Exact dimer ground states of a spin-(1, 1, ½, ½) chain with two dimers per cell

Each cell n ∈ ℤ has spins aₙ, bₙ, cₙ and dₙ of lengths 1, 1, ½ and ½ (ħ = 1), in that order. With Tₙ = aₙ + bₙ and Uₙ = cₙ + dₙ,

H = D + λV, D = Σₙ [0.5 Tₙ² + 0.5 Uₙ²], V = Σₙ [dₙ·Tₙ + 2 aₙ·Uₙ + bₙ·Uₙ + aₙ₊₁·Uₙ].

Singlets on these dimers have energy 0. Bracket the range −λ₋ ≤ λ ≤ λ₊ in which no state is lower.

Bounds are rounded outwards (lower ones down, upper ones up), but values after ≈ are rounded to the nearest. Percentages come from the printed bounds.

If C is a spin, or a sum of spins, outside a dimer of total spin T, and has length at most ℓ, then −r T²/2 ≤ C·T ≤ ℓ T²/2, with r = 1 for ℓ = ½ and ℓ + 1 otherwise, the triplet being the worst case. H ≥ 0 as long as each dimer's term in D pays for its terms in λV.

For λ > 0, the terms of V, grouped by dimer, obey dₙ·Tₙ ≥ −Tₙ²/2 and (aₙ + bₙ + aₙ₊₁)·Uₙ + aₙ·Uₙ ≥ −(4 + 2) Uₙ²/2, so λ₊ ≥ 1/6. H is also the sum of the translates of

0.5 T₂² + (1/12) U₁² + (5/12) U₂² + λ[d₂·T₂ + 2 a₂·U₂ + b₂·U₂ + (2/3) a₂·U₁ + (1/3) a₃·U₂],

which on c₁…a₃ first turns negative at |λ| = 0.4356 for total spin 0, 0.4380 for 1, 0.4524 for 2 and 0.5484 for 3 (and no sooner for any other), so λ₊ ≥ 0.435.

Any state with ⟨λV⟩ < 0 wins once |λ| > ⟨D⟩/|⟨V⟩|. Trial states that gained little or nothing are left out. As a product state that repeats every two cells, couple b₁ + d₁ (spin 3/2) with a₁ to total spin ½, pointing up, so that ⟨a₁·b₁⟩ = −5/3, ⟨a₁·d₁⟩ = −5/6, ⟨bᶻ₁⟩ = 5/9, ⟨dᶻ₁⟩ = 5/18 and ⟨aᶻ₁⟩ = −1/3; couple c₁ + c₂ (spin 1) with a₂ to a singlet, so that, for example, ⟨c₁·a₂⟩ = −1; couple b₂ with d₂ to total spin ½, pointing down, so that ⟨b₂·d₂⟩ = −1, ⟨bᶻ₂⟩ = −2/3 and ⟨dᶻ₂⟩ = 1/6. Per cell this has ⟨D⟩ = 23/12 and ⟨V⟩ = −59/18, so λ₊ ≤ 69/118 ≈ 0.5847. The best state of a finite run, with singlets elsewhere, gives λ₊ ≤ 1/2 on a₁…d₁ (total spin 0), 0.4561 on a₁…b₂ (0) and 0.4538 on a₁…d₂ (0). Matrix-product states of bond dimension χ give λ₊ ≤ 1.5044/3.3271 ≤ 0.4522 (χ = 16). The shares printed above for c₁…a₃ are rounded, so its optimized bound below is higher. Sharing each term among its copies in a cluster, equally or optimally, gives these lower bounds on λ₊:

best cluster tried of each length | equal shares | optimized | short of 0.4522 by | time
a₁…a₂ | 0.3769 | 0.3769 | 17% | 0.03 s
c₁…d₂ | 0.3749 | 0.428 | 5.4% | 0.04 s
c₁…a₃ | 0.308 | 0.436 | 3.6% | 0.04 s
c₁…b₃ | 0.243 | 0.437 | 3.4% | 0.1 s
a₁…a₃ | 0.3769 | 0.441 | 2.5% | 1 s
c₁…d₃ | 0.381 | 0.4445 | 1.7% | 3 s

So 0.4445 ≤ λ₊ ≤ 0.4522. The lower bound comes from the row c₁…d₃, and the upper from the state with χ = 16, by separate certificates that are not printed.

For λ < 0, the terms of −V, grouped by dimer, obey −dₙ·Tₙ ≥ −(1/2) Tₙ²/2 and −(aₙ + bₙ + aₙ₊₁)·Uₙ − aₙ·Uₙ ≥ −(3 + 1) Uₙ²/2, so λ₋ ≥ 1/4. H is also the sum of the translates of

0.5 T₂² + 0.25 U₁² + 0.25 U₂² + λ[d₂·T₂ + 2 a₂·U₂ + b₂·U₂ + a₂·U₁],

which on c₁…d₂ first turns negative at |λ| = 0.8094 for total spin 1, 0.6823 for 2, 0.6789 for 3 and 0.8000 for 4 (and no sooner for any other), so λ₋ ≥ 0.678.

As a product state that repeats every cell, point a₁, b₁, c₁, d₁ up. Per cell this has ⟨D⟩ = 4 and ⟨V⟩ = 5, so λ₋ ≤ 4/5. Finite runs give λ₋ ≤ 0.7583 on a₁…b₂ (total spin 2) and 0.7528 on a₁…d₂ (2). Matrix-product states give λ₋ ≤ 2.4380/3.5009 ≤ 0.6964 (χ = 4) and 1.9860/2.8994 ≤ 0.685 (χ = 8). Clusters give these lower bounds on λ₋:

best cluster tried of each length | equal shares | optimized | short of 0.685 by | time
a₁…a₂ | 0.644 | 0.644 | 6.0% | 0.02 s
c₁…d₂ | 0.6789 | 0.6789 | 0.89% | 0.02 s
c₁…a₃ | 0.5769 | 0.6789 | 0.89% | 0.03 s
a₁…d₂ | 0.581 | 0.6797 | 0.77% | 0.1 s
a₁…a₃ | 0.644 | 0.6797 | 0.77% | 1 s
c₁…d₃ | 0.640 | 0.6819 | 0.45% | 2 s

So 0.6819 ≤ λ₋ ≤ 0.685. The lower bound comes from the row c₁…d₃, and the upper from the state with χ = 8, by separate certificates that are not printed.